LiHe₃⁷⁺ as a chain with a short middle bond: a lower bound from the local energy of a Jastrow function, built term by term from a shortlist

Two electrons move around these fixed nuclei, with positions (x, y, z) in bohr:
  1: charge 3 at (0, 0, −0.791)
  2: charge 2 at (0, 0, 0.119)
  3: charge 2 at (0, 0, 0.819)
  4: charge 2 at (0, 0, 1.729)
E is the ground-state energy. In atomic units, without the constant repulsion between the nuclei, H = −∇²/2 + V, where ∇ acts on the coordinates of both electrons, u is the distance between them, and V is 1/u plus the sum over electrons and nuclei of −(charge)/(distance). Write Δ for ∇².
A variational calculation with many Gaussians gives −17.981, a little above E (computed). The task is to prove a lower bound without a basis set.

Terms that are alike share a coefficient, and are written as sums:
  Σ is over all the nuclei
  Σ_A is over nucleus 1
  Σ_B is over nucleus 2
  Σ_C is over nucleus 3
  Σ_D is over nucleus 4
  Σ_M is over the pair (3, 4), 0.91 apart
Inside a sum, a is an electron's distance from the first nucleus and b from the second. So |∇a| = 1 and Δa = 2/a, and c = ∇a·∇b is the cosine of the angle between the directions to the two nuclei. Also r² = x² + y² + z². A term for one electron stands for its sum over both.
Terms for both electrons depend on u and, inside a sum, on the electrons' distances a₁ and a₂ from the nucleus, on Hylleraas's coordinates s = a₁ + a₂ and t = a₁ − a₂, and on the scalar product h of their positions measured from it. In those terms p = a₁a₂, and c is instead h/p, the cosine of the angle between the electrons. Then
  |∇s|² = 2, |∇t|² = 2, |∇u|² = 2, |∇h|² = (s² + t²)/2, ∇s·∇t = 0, ∇s·∇u = s(1 − c)/u, ∇s·∇h = sc, ∇t·∇u = t(1 + c)/u, ∇t·∇h = −tc, ∇u·∇h = −u, Δs = 2s/p, Δt = −2t/p, Δu = 4/u, Δh = 0.

The local energy of φ = exp(−S) is
  W = Hφ/φ = V + ΔS/2 − |∇S|²/2.
For any state ψ, integration by parts gives ⟨ψ|H − W|ψ⟩ = ∫|∇ψ − ψ∇φ/φ|²/2 ≥ 0, so E ≥ inf W (Barta's inequality). Here S must be finite inside the region. It may have cusps, but no kink across a surface, which would add a delta function to W. W is concave in the coefficients of S, so optimizing them is a convex problem with one constraint for each configuration, and only a few constraints are active. Adding a multiple of f to S changes W at the rate Δf/2 − ∇S·∇f. It can raise the best bound by at most its coefficient times the sum of these rates, weighted by the active constraints' Lagrange multipliers. Limits are for ε → 0⁺. Where W diverges, the constraint is that its leading coefficient is not negative, and the rates are those of that coefficient. The rates use the printed coefficients. Multipliers and optimized values are only computed. The multipliers add up to 1, apart from those where W diverges, and negligible ones are left out. “Proved” means that W ≥ the bound was verified for all configurations by interval arithmetic on boxes, with 1/r as a coordinate far away, and with each pole bounded through its coefficient. In six dimensions that is costly, so only the last S is proved. To keep it affordable, the optimization holds the coefficient of each pole at a nucleus above 0.036, and that of 1/u above 0.15. The proved bound is rounded down, and the gaps and the final percentage come from the printed energies.

Start with S = α Σ_A(a) + β Σ_B(a) + γ Σ_C(a) + δ Σ_D(a), a product of orbitals on all the nuclei. W's poles at the nuclei must not be negative, so α ≥ 3, β ≥ 2, γ ≥ 2 and δ ≥ 2. But far away all the ∇a are parallel, so |∇S|² tends to at least 162, and the best bound is only −81. S needs each cusp only near its own nucleus.

The first new term comes from a scan of logarithms and reciprocals of sums over the nuclei, with constants sized from the charges and the variational calculation. Every candidate in turn is added, with all the coefficients roughly optimized, and one is picked by how much of the gap to the computed E it closes, with a penalty for its length. The other candidates shown are sampled afterwards, favouring those that gain, but leaving out any that beat it or nearly tie.

Round 1. About 220 candidates are tried for a term ηf, including these:
  f = ln(Σ_A(exp(−4a)) + 2 Σ_B(exp(−4a)) + Σ_C(exp(−4a)) + Σ_D(exp(−4a))).
  f = ln(Σ(exp(−2.5a))), for which, with m for the sum, ∇m = Σ((−2.5 exp(−2.5a))∇a), Δm = Σ((6.25 − 5/a) exp(−2.5a)) and Δf = Δm/m − |∇m|²/m².
  f = ln(Σ_A(exp(−4a)) + 1.5 Σ_B(exp(−4a)) + Σ_C(exp(−4a)) + Σ_D(exp(−4a))).
With all the coefficients optimized again:
  f | best η | bound
  ln(Σ_A(exp(−4a)) + 2 Σ_B(exp(−4a)) + Σ_C(exp(−4a)) + Σ_D(exp(−4a))) | −0.60 | −20.8
  ln(Σ(exp(−2.5a))) | −1.2 | −19.2
  ln(Σ_A(exp(−4a)) + 1.5 Σ_B(exp(−4a)) + Σ_C(exp(−4a)) + Σ_D(exp(−4a))) | −0.59 | −20.8
Keep ln(Σ(exp(−2.5a))), so that S = α Σ_A(a) + β Σ_B(a) + γ Σ_C(a) + δ Σ_D(a) + η ln(Σ(exp(−2.5a))).
Refined further, the optimum has η ≈ −1.16, δ ≈ 0.00267, γ ≈ 0.369, β ≈ −0.0562 and α ≈ 0.514, and before rounding gives inf W ≈ −19.19 (computed), which leaves a gap of 1.2 to the computed E.
At the optimum, the active constraints are:
  (1) electron 1 at (−0.41, 0, 1), 0.45 from nucleus 3; electron 2 at (0.29, 0.01, −0.45), 0.45 from nucleus 1; u ≈ 1.6: multiplier 0.46
  (2) electron 1 at (−0.02, 0, −1.04), 0.25 from nucleus 1; electron 2 at (0.07, 0, 0.38), 0.27 from nucleus 2; u ≈ 1.4: multiplier 0.37
  (3) electron 1 at (−0.3, 0, 0.41), 0.42 from nucleus 2; electron 2 at (0.4, 0, −0.52), 0.48 from nucleus 1; u ≈ 1.2: multiplier 0.17

Later terms often gain nothing until others are there, so a larger search, which is not shown, first makes a shortlist. From about 310 simple terms, sized in the same way, it adds many to S, picking each to reduce the mean square of W's shortfall below a goal near the computed E. It then drops the least useful of them until eight are left, and repeats the adding and dropping twice more.
The later rounds go back to the S of round 1, and only decide in what order to add these terms, and when to stop. Each optimizes roughly with every unused one, then fully with the three that look best, and keeps the best of those. Their pairs are tried too, and the best pair is kept instead if it does clearly better and none of the three gains much alone. Only then are the pairs shown, without near-ties. A few other terms are drawn at random for comparison. They are never kept, and are left out if they nearly tie with the best of the three, or beat it.

Round 2. The shortlist has eight candidates for a term ζf, and these look best:
  f = z²/(0.5 + r²), Δf = 2/(0.5 + r²) − 14z²/(0.5 + r²)² + 8r²z²/(0.5 + r²)³.
  f = ln(0.03 Σ_A(exp(−2.5a)) + Σ_B(exp(−2.5a)) + Σ_C(exp(−2.5a)) + Σ_D(exp(−2.5a))).
  f = ln(1 + u), Δf = 4/(u(1 + u)) − 2/(1 + u)².
With all the coefficients optimized again:
  f | rates at (1), (2), (3) | weighted sum | best ζ | bound
  z²/(0.5 + r²) | −0.72, −3.9, −0.086 | −1.8 | −0.13 | −19.03
  ln(0.03 Σ_A(exp(−2.5a)) + Σ_B(exp(−2.5a)) + Σ_C(exp(−2.5a)) + Σ_D(exp(−2.5a))) | 0.43, 1.7, 0.16 | 0.85 | 0.31 | −19.04
  ln(1 + u) | −0.76, −1.4, −0.79 | −1.0 | −0.34 | −19.01
Keep ln(1 + u), so that S = α Σ_A(a) + β Σ_B(a) + γ Σ_C(a) + δ Σ_D(a) + η ln(Σ(exp(−2.5a))) + ζ ln(1 + u).
Refined further, the optimum has ζ ≈ −0.339, η ≈ −1.09, δ ≈ 0.0408, γ ≈ 0.447, β ≈ −0.0263 and α ≈ 0.648, and before rounding gives inf W ≈ −19.01 (computed), which leaves a gap of 1.0.
At the optimum, the active constraints are:
  (1) electron 1 at (0.35, 0, −0.57), 0.41 from nucleus 1; electron 2 at (0.31, 0, 0.42), 0.43 from nucleus 2; u ≈ 0.99: multiplier 0.48
  (2) electron 1 at (0.04, 0, −1.01), 0.22 from nucleus 1; electron 2 at (0.14, 0, 0.38), 0.30 from nucleus 2; u ≈ 1.4: multiplier 0.17
  (3) electron 1 at (0.06, 0, −1), 0.22 from nucleus 1; electron 2 at (0.41, 0, 1.01), 0.45 from nucleus 3; u ≈ 2.0: multiplier 0.17
  (4) electron 1 at (0.06, 0, 0.29), 0.18 from nucleus 2; electron 2 at (0.32, 0, 1.09), 0.42 from nucleus 3; u ≈ 0.84: multiplier 0.09
  (5) electron 1 at (0.38, 0, −0.53), 0.46 from nucleus 1; electron 2 at (0.44, 0, 0.98), 0.47 from nucleus 3; u ≈ 1.5: multiplier 0.09

Round 3. The shortlist has seven candidates for a term κf, and these look best:
  f = ln(0.03 Σ_A(exp(−2.5a)) + Σ_B(exp(−2.5a)) + Σ_C(exp(−2.5a)) + Σ_D(exp(−2.5a))).
  f = z²/(0.5 + r²).
  f = Σ(t²/(0.5 + u)), Δf = Σ(4/(0.5 + u) − 4t²/(p(0.5 + u)) − 4t²(2 + c)/(u(0.5 + u)²) + 4t²/(0.5 + u)³).
Another, for comparison:
  f = Σ_A(t²/(1 + s)), Δf = Σ_A(4/(1 + s) − 4t²/(p(1 + s)) − 2st²/(p(1 + s)²) + 4t²/(1 + s)³).
With all the coefficients optimized again:
  f | rates at (1), (2), (3), (4), (5) | weighted sum | best κ | bound
  ln(0.03 Σ_A(exp(−2.5a)) + Σ_B(exp(−2.5a)) + Σ_C(exp(−2.5a)) + Σ_D(exp(−2.5a))) | −0.35, 2.2, 7.3, −5.6, 2.3 | 1.2 | 0.27 | −18.85
  z²/(0.5 + r²) | −0.049, −3.6, −3.6, −2.0, −0.48 | −1.5 | −0.16 | −18.86
  Σ(t²/(0.5 + u)) | −0.85, −12, −4.0, −5.8, 0.20 | −3.6 | −0.056 | −18.88
  Σ_A(t²/(1 + s)) | 0.80, 0.37, −1.3, 0.29, −0.046 | 0.25 | no gain (meaning under about 1% of what is left to gain)
Keep ln(0.03 Σ_A(exp(−2.5a)) + Σ_B(exp(−2.5a)) + Σ_C(exp(−2.5a)) + Σ_D(exp(−2.5a))), so that S = α Σ_A(a) + β Σ_B(a) + γ Σ_C(a) + δ Σ_D(a) + η ln(Σ(exp(−2.5a))) + ζ ln(1 + u) + κ ln(0.03 Σ_A(exp(−2.5a)) + Σ_B(exp(−2.5a)) + Σ_C(exp(−2.5a)) + Σ_D(exp(−2.5a))).
Refined further, the optimum has κ ≈ 0.274, ζ ≈ −0.311, η ≈ −1.19, δ ≈ 0.313, γ ≈ 0.361, β ≈ 0.31 and α ≈ 0.621, and before rounding gives inf W ≈ −18.85 (computed), which leaves a gap of 0.87.
At the optimum, the active constraints are:
  (1) electron 1 at (0.25, 0, −0.46), 0.41 from nucleus 1; electron 2 at (0.4, 0, 0.49), 0.52 from nucleus 3; u ≈ 0.96: multiplier 0.61
  (2) electron 1 at (0.04, 0, −1.09), 0.30 from nucleus 1; electron 2 at (0.35, 0, 0.43), 0.47 from nucleus 2; u ≈ 1.6: multiplier 0.21
  (3) electron 1 at (0, 0, 1.04), 0.22 from nucleus 3; electron 2 at (0, 0, −1.09), 0.30 from nucleus 1; u ≈ 2.1: multiplier 0.18
  (4) electron 1 at (ε, 0, 0.119), on nucleus 2; electron 2 at (0.03, 0, 2.25), 0.52 from nucleus 4; u ≈ 2.1: εW → β − 1.93η − 2.09κ − 2 (to three digits), multiplier 0.43

Round 4. The shortlist has six candidates for a term νf, and these look best:
  f = z²/(0.5 + r²).
  f = Σ(t²/(0.5 + u)).
  f = ln(Σ_A(exp(−1.5a)) + Σ_B(exp(−1.5a)) + Σ_C(exp(−1.5a)) + 0.2 Σ_D(exp(−1.5a))).
Others, for comparison:
  f = ln(Σ_A(exp(−1.5a)) + Σ_B(exp(−1.5a)) + 0.2 Σ_C(exp(−1.5a)) + Σ_D(exp(−1.5a))).
  f = ln(Σ_A(exp(−6a)) + Σ_B(exp(−6a)) + 2 Σ_C(exp(−6a)) + Σ_D(exp(−6a))).
  f = Σ_A(ln(2 + s + u)), Δf = Σ_A(4/(u(2 + s + u)) + 2s/(p(2 + s + u)) − 4/(2 + s + u)² − 2s(1 − c)/(u(2 + s + u)²)).
With all the coefficients optimized again:
  f | rates at (1), (2), (3), (4) | weighted sum | best ν | bound
  z²/(0.5 + r²) | 0.12, −2.6, −4.7, 0 | −1.3 | −0.19 | −18.69
  Σ(t²/(0.5 + u)) | 0.59, −5.9, −10, −1.6 | −3.4 | −0.052 | −18.76
  ln(Σ_A(exp(−1.5a)) + Σ_B(exp(−1.5a)) + Σ_C(exp(−1.5a)) + 0.2 Σ_D(exp(−1.5a))) | −0.24, 1.7, −0.10, −0.92 | −0.20 | −0.53 | −18.76
  ln(Σ_A(exp(−1.5a)) + Σ_B(exp(−1.5a)) + 0.2 Σ_C(exp(−1.5a)) + Σ_D(exp(−1.5a))) | −0.150, 1.70, 0.374, −1.06 | −0.12 | −0.21 | −18.83
  ln(Σ_A(exp(−6a)) + Σ_B(exp(−6a)) + 2 Σ_C(exp(−6a)) + Σ_D(exp(−6a))) | 9.2, 8.6, −9.1, −5.8 | 3.3 | 0.015 | −18.83
  Σ_A(ln(2 + s + u)) | 0.574, −0.812, −1.25, 0 | −0.045 | −0.32 | −18.84
Keep z²/(0.5 + r²), so that S = α Σ_A(a) + β Σ_B(a) + γ Σ_C(a) + δ Σ_D(a) + η ln(Σ(exp(−2.5a))) + ζ ln(1 + u) + κ ln(0.03 Σ_A(exp(−2.5a)) + Σ_B(exp(−2.5a)) + Σ_C(exp(−2.5a)) + Σ_D(exp(−2.5a))) + νz²/(0.5 + r²).
Refined further, the optimum has ν ≈ −0.188, κ ≈ 0.21, ζ ≈ −0.18, η ≈ −1.12, δ ≈ 0.298, γ ≈ 0.291, β ≈ 0.312 and α ≈ 0.644, and before rounding gives inf W ≈ −18.69 (computed), which leaves a gap of 0.71.
At the optimum, the active constraints are:
  (1) electron 1 at (0.38, 0, 0.35), 0.44 from nucleus 2; electron 2 at (0.41, 0, −0.54), 0.48 from nucleus 1; u ≈ 0.89: multiplier 0.53
  (2) electron 1 at (0.03, 0, −1.01), 0.22 from nucleus 1; electron 2 at (0.32, 0, 0.15), 0.32 from nucleus 2; u ≈ 1.2: multiplier 0.21
  (3) electron 1 at (0.03, 0, 1), 0.18 from nucleus 3; electron 2 at (0.37, 0, −0.4), 0.54 from nucleus 1; u ≈ 1.4: multiplier 0.14
  (4) electron 1 at (0.43, 0, 0.2), 0.44 from nucleus 2; electron 2 at (−0.54, 0, −0.44), 0.64 from nucleus 1; u ≈ 1.2: multiplier 0.12
  (5) electron 1 at (ε, 0, 0.119), on nucleus 2; electron 2 at (1.32, 0, −0.49), 1.4 from nucleus 1; u ≈ 1.5: εW → β − 1.93η − 2.09κ − 2 (to three digits), multiplier 0.5
  (6) electron 1 at (ε, 0, −0.791), on nucleus 1; electron 2 at (0.02, 0, 1), 0.18 from nucleus 3; u ≈ 1.8: εW → α − 2.23η − 0.492κ − 3 (to three digits), multiplier 0.18

Round 5. The shortlist has five candidates for a term τf, and these look best:
  f = ln(Σ_A(exp(−1.5a)) + Σ_B(exp(−1.5a)) + Σ_C(exp(−1.5a)) + 0.2 Σ_D(exp(−1.5a))).
  f = ln(Σ_A(exp(−2.5a)) + Σ_B(exp(−2.5a)) + Σ_C(exp(−2.5a)) + 30 Σ_D(exp(−2.5a))).
  f = Σ_M(b/(1 + a)), Δf = Σ_M(2/(b(1 + a)) − 2b/(a(1 + a)²) − 2c/(1 + a)² + 2b/(1 + a)³).
Others, for comparison:
  f = Σ_C(ln(0.05 + a²)), Δf = Σ_C(6/(0.05 + a²) − 4a²/(0.05 + a²)²).
  f = Σ_B(h/(2 + s)), Δf = Σ_B(−2hs/(p(2 + s)²) − 2sc/(2 + s)² + 4h/(2 + s)³).
With all the coefficients optimized again:
  f | rates at (1), (2), (3), (4), (5), (6) | weighted sum | best τ | bound
  ln(Σ_A(exp(−1.5a)) + Σ_B(exp(−1.5a)) + Σ_C(exp(−1.5a)) + 0.2 Σ_D(exp(−1.5a))) | 1.1, −0.021, −2.4, 2.1, −0.92, −1.1 | −0.16 | −0.38 | −18.64
  ln(Σ_A(exp(−2.5a)) + Σ_B(exp(−2.5a)) + Σ_C(exp(−2.5a)) + 30 Σ_D(exp(−2.5a))) | 3.2, 0.11, −5.8, 4.7, −1.4, −2.1 | 0.39 | 0.13 | −18.66
  Σ_M(b/(1 + a)) | −0.032, −0.21, 2.5, 0.041, 0, 0 | 0.29 | 0.11 | −18.67
  Σ_C(ln(0.05 + a²)) | −1.3, −4.5, 16, −2.7, 0, 0 | 0.28 | no gain
  Σ_B(h/(2 + s)) | −0.60, −0.070, 0.28, 0.83, 0, 0 | −0.19 | −0.12 | −18.67
Some pairs, as τf + ξg:
  f | g | best τ, ξ | bound
  ln(Σ_A(exp(−1.5a)) + Σ_B(exp(−1.5a)) + Σ_C(exp(−1.5a)) + 0.2 Σ_D(exp(−1.5a))) | ln(Σ_A(exp(−2.5a)) + Σ_B(exp(−2.5a)) + Σ_C(exp(−2.5a)) + 30 Σ_D(exp(−2.5a))) | −0.94, 0.19 | −18.57
  ln(Σ_A(exp(−2.5a)) + Σ_B(exp(−2.5a)) + Σ_C(exp(−2.5a)) + 30 Σ_D(exp(−2.5a))) | Σ_M(b/(1 + a)) | 0.095, 0.041 | −18.66
  ln(Σ_A(exp(−1.5a)) + Σ_B(exp(−1.5a)) + Σ_C(exp(−1.5a)) + 0.2 Σ_D(exp(−1.5a))) | Σ_M(b/(1 + a)) | −0.39, 0.014 | −18.64
Keep ln(Σ_A(exp(−1.5a)) + Σ_B(exp(−1.5a)) + Σ_C(exp(−1.5a)) + 0.2 Σ_D(exp(−1.5a))) and ln(Σ_A(exp(−2.5a)) + Σ_B(exp(−2.5a)) + Σ_C(exp(−2.5a)) + 30 Σ_D(exp(−2.5a))), so that S = α Σ_A(a) + β Σ_B(a) + γ Σ_C(a) + δ Σ_D(a) + η ln(Σ(exp(−2.5a))) + ζ ln(1 + u) + κ ln(0.03 Σ_A(exp(−2.5a)) + Σ_B(exp(−2.5a)) + Σ_C(exp(−2.5a)) + Σ_D(exp(−2.5a))) + νz²/(0.5 + r²) + τ ln(Σ_A(exp(−1.5a)) + Σ_B(exp(−1.5a)) + Σ_C(exp(−1.5a)) + 0.2 Σ_D(exp(−1.5a))) + ξ ln(Σ_A(exp(−2.5a)) + Σ_B(exp(−2.5a)) + Σ_C(exp(−2.5a)) + 30 Σ_D(exp(−2.5a))).
Refined further, the optimum has ξ ≈ 0.186, τ ≈ −0.929, ν ≈ −0.205, κ ≈ 0.184, ζ ≈ −0.16, η ≈ −0.889, δ ≈ 0.595, γ ≈ −0.147, β ≈ 0.13 and α ≈ 0.51, and before rounding gives inf W ≈ −18.57 (computed), which leaves a gap of 0.59.
At the optimum, the active constraints with the largest multipliers, apart from those where W diverges, are:
  (1) electron 1 at (0.34, 0, −0.56), 0.41 from nucleus 1; electron 2 at (0.28, 0.01, 0.44), 0.43 from nucleus 2; u ≈ 1.0: multiplier 0.42
  (2) electron 1 at (0.27, 0, 0.02), 0.29 from nucleus 2; electron 2 at (0.57, 0, 1.03), 0.61 from nucleus 3; u ≈ 1.1: multiplier 0.17
  (3) electron 1 at (0.05, 0, −1.02), 0.23 from nucleus 1; electron 2 at (0.27, 0, 0.12), 0.27 from nucleus 2; u ≈ 1.2: multiplier 0.16
  (4) electron 1 at (0.35, 0, −0.45), 0.49 from nucleus 1; electron 2 at (0.5, 0, 0.95), 0.52 from nucleus 3; u ≈ 1.4: multiplier 0.14

Round 6. The shortlist has three candidates for a term θf:
  f = Σ(t²/(0.5 + u)).
  f = Σ_M(b/(1 + a)).
  f = z²/(0.2 + r²)², Δf = 2/(0.2 + r²)² − 28z²/(0.2 + r²)³ + 24r²z²/(0.2 + r²)⁴.
Others, for comparison:
  f = ln(0.5 + r²), Δf = 6/(0.5 + r²) − 4r²/(0.5 + r²)².
  f = Σ_B(t²/(0.5 + u)), Δf = Σ_B(4/(0.5 + u) − 4t²/(p(0.5 + u)) − 4t²(2 + c)/(u(0.5 + u)²) + 4t²/(0.5 + u)³).
  f = Σ(h/(0.5 + s)), Δf = Σ(−2hs/(p(0.5 + s)²) − 2sc/(0.5 + s)² + 4h/(0.5 + s)³).
  f = Σ_B(u²/(1 + s)), Δf = Σ_B(12/(1 + s) − 4s(1 − c)/(1 + s)² − 2su²/(p(1 + s)²) + 4u²/(1 + s)³).
With all the coefficients optimized again:
  f | best θ | bound
  Σ(t²/(0.5 + u)) | −0.021 | −18.53
  Σ_M(b/(1 + a)) | −0.056 | −18.56
  z²/(0.2 + r²)² | 0.0032 | −18.56
  ln(0.5 + r²) | 0.044 | −18.55
  Σ_B(t²/(0.5 + u)) | −0.030 | −18.55
  Σ(h/(0.5 + s)) | −0.026 | −18.54
  Σ_B(u²/(1 + s)) | 0.058 | −18.55
Some pairs, as θf + ωg:
  f | g | best θ, ω | bound
  Σ_M(b/(1 + a)) | z²/(0.2 + r²)² | −0.14, 0.0094 | −18.52
  Σ(t²/(0.5 + u)) | Σ_M(b/(1 + a)) | −0.034, −0.27 | −18.49
  Σ(t²/(0.5 + u)) | z²/(0.2 + r²)² | −0.022, 0.0035 | −18.52
Keep Σ(t²/(0.5 + u)) and Σ_M(b/(1 + a)), so that S = α Σ_A(a) + β Σ_B(a) + γ Σ_C(a) + δ Σ_D(a) + η ln(Σ(exp(−2.5a))) + ζ ln(1 + u) + κ ln(0.03 Σ_A(exp(−2.5a)) + Σ_B(exp(−2.5a)) + Σ_C(exp(−2.5a)) + Σ_D(exp(−2.5a))) + νz²/(0.5 + r²) + τ ln(Σ_A(exp(−1.5a)) + Σ_B(exp(−1.5a)) + Σ_C(exp(−1.5a)) + 0.2 Σ_D(exp(−1.5a))) + ξ ln(Σ_A(exp(−2.5a)) + Σ_B(exp(−2.5a)) + Σ_C(exp(−2.5a)) + 30 Σ_D(exp(−2.5a))) + θ Σ(t²/(0.5 + u)) + ω Σ_M(b/(1 + a)).
Refined further, the optimum has ω ≈ −0.268, θ ≈ −0.0354, ξ ≈ 0.317, τ ≈ −1.41, ν ≈ −0.201, κ ≈ 0.176, ζ ≈ −0.237, η ≈ −0.776, δ ≈ 1.09, γ ≈ −0.599, β ≈ 0.0358 and α ≈ 0.496, and before rounding gives inf W ≈ −18.49 (computed), which leaves a gap of 0.51.
At the optimum, the active constraints with the largest multipliers, apart from those where W diverges, are:
  (1) electron 1 at (0.34, 0, −0.63), 0.38 from nucleus 1; electron 2 at (0.41, 0, 0.54), 0.50 from nucleus 3; u ≈ 1.2: multiplier 0.32
  (2) electron 1 at (0.19, 0.21, 0.09), 0.28 from nucleus 2; electron 2 at (0.31, 0, −0.71), 0.32 from nucleus 1; u ≈ 0.84: multiplier 0.32
  (3) electron 1 at (0.32, 0, 0.03), 0.33 from nucleus 2; electron 2 at (−0.31, 0, 1.03), 0.37 from nucleus 3; u ≈ 1.2: multiplier 0.19
  (4) electron 1 at (0.04, 0, −1.05), 0.26 from nucleus 1; electron 2 at (0.64, 0, 0.78), 0.64 from nucleus 3; u ≈ 1.9: multiplier 0.16

Round 7. The shortlist has one candidate for a term σf:
  f = z²/(0.2 + r²)².
Others, for comparison:
  f = ln(Σ(1/(0.3 + a²))), for which, with m for the sum, ∇m = Σ((−2a/(0.3 + a²)²)∇a), Δm = Σ(8a²/(0.3 + a²)³ − 6/(0.3 + a²)²) and Δf = Δm/m − |∇m|²/m².
  f = Σ(ln(0.5 + s)), Δf = Σ(2s/(p(0.5 + s)) − 2/(0.5 + s)²).
With all the coefficients optimized again:
  f | best σ | bound
  z²/(0.2 + r²)² | 0.014 | −18.43
  ln(Σ(1/(0.3 + a²))) | no gain
  Σ(ln(0.5 + s)) | 0.047 | −18.48
Keep z²/(0.2 + r²)², so that S = α Σ_A(a) + β Σ_B(a) + γ Σ_C(a) + δ Σ_D(a) + η ln(Σ(exp(−2.5a))) + ζ ln(1 + u) + κ ln(0.03 Σ_A(exp(−2.5a)) + Σ_B(exp(−2.5a)) + Σ_C(exp(−2.5a)) + Σ_D(exp(−2.5a))) + νz²/(0.5 + r²) + τ ln(Σ_A(exp(−1.5a)) + Σ_B(exp(−1.5a)) + Σ_C(exp(−1.5a)) + 0.2 Σ_D(exp(−1.5a))) + ξ ln(Σ_A(exp(−2.5a)) + Σ_B(exp(−2.5a)) + Σ_C(exp(−2.5a)) + 30 Σ_D(exp(−2.5a))) + θ Σ(t²/(0.5 + u)) + ω Σ_M(b/(1 + a)) + σz²/(0.2 + r²)².
Refined further, the optimum has σ ≈ 0.0143, ω ≈ −0.384, θ ≈ −0.0356, ξ ≈ 0.327, τ ≈ −1.83, ν ≈ −0.246, κ ≈ 0.216, ζ ≈ −0.227, η ≈ −0.616, δ ≈ 1.2, γ ≈ −0.736, β ≈ 0.0543 and α ≈ 0.427, and before rounding gives inf W ≈ −18.43 (computed), which leaves a gap of 0.45.

With the coefficients rounded one at a time, optimizing the rest again, and with room left for the interval arithmetic,
  S = 0.44 Σ_A(a) + 0.04 Σ_B(a) − 0.76 Σ_C(a) + 1.22 Σ_D(a) − 0.626 ln(Σ(exp(−2.5a))) − 0.23 ln(1 + u) + 0.2 ln(0.03 Σ_A(exp(−2.5a)) + Σ_B(exp(−2.5a)) + Σ_C(exp(−2.5a)) + Σ_D(exp(−2.5a))) − 0.24z²/(0.5 + r²) − 1.8 ln(Σ_A(exp(−1.5a)) + Σ_B(exp(−1.5a)) + Σ_C(exp(−1.5a)) + 0.2 Σ_D(exp(−1.5a))) + 0.33 ln(Σ_A(exp(−2.5a)) + Σ_B(exp(−2.5a)) + Σ_C(exp(−2.5a)) + 30 Σ_D(exp(−2.5a))) − 0.04 Σ(t²/(0.5 + u)) − 0.4 Σ_M(b/(1 + a)) + 0.014z²/(0.2 + r²)²
is proved to give E ≥ −18.48. Without the electrons' repulsion the energy would be −19.251 (computed), so the bound recovers about 61% of what the repulsion adds.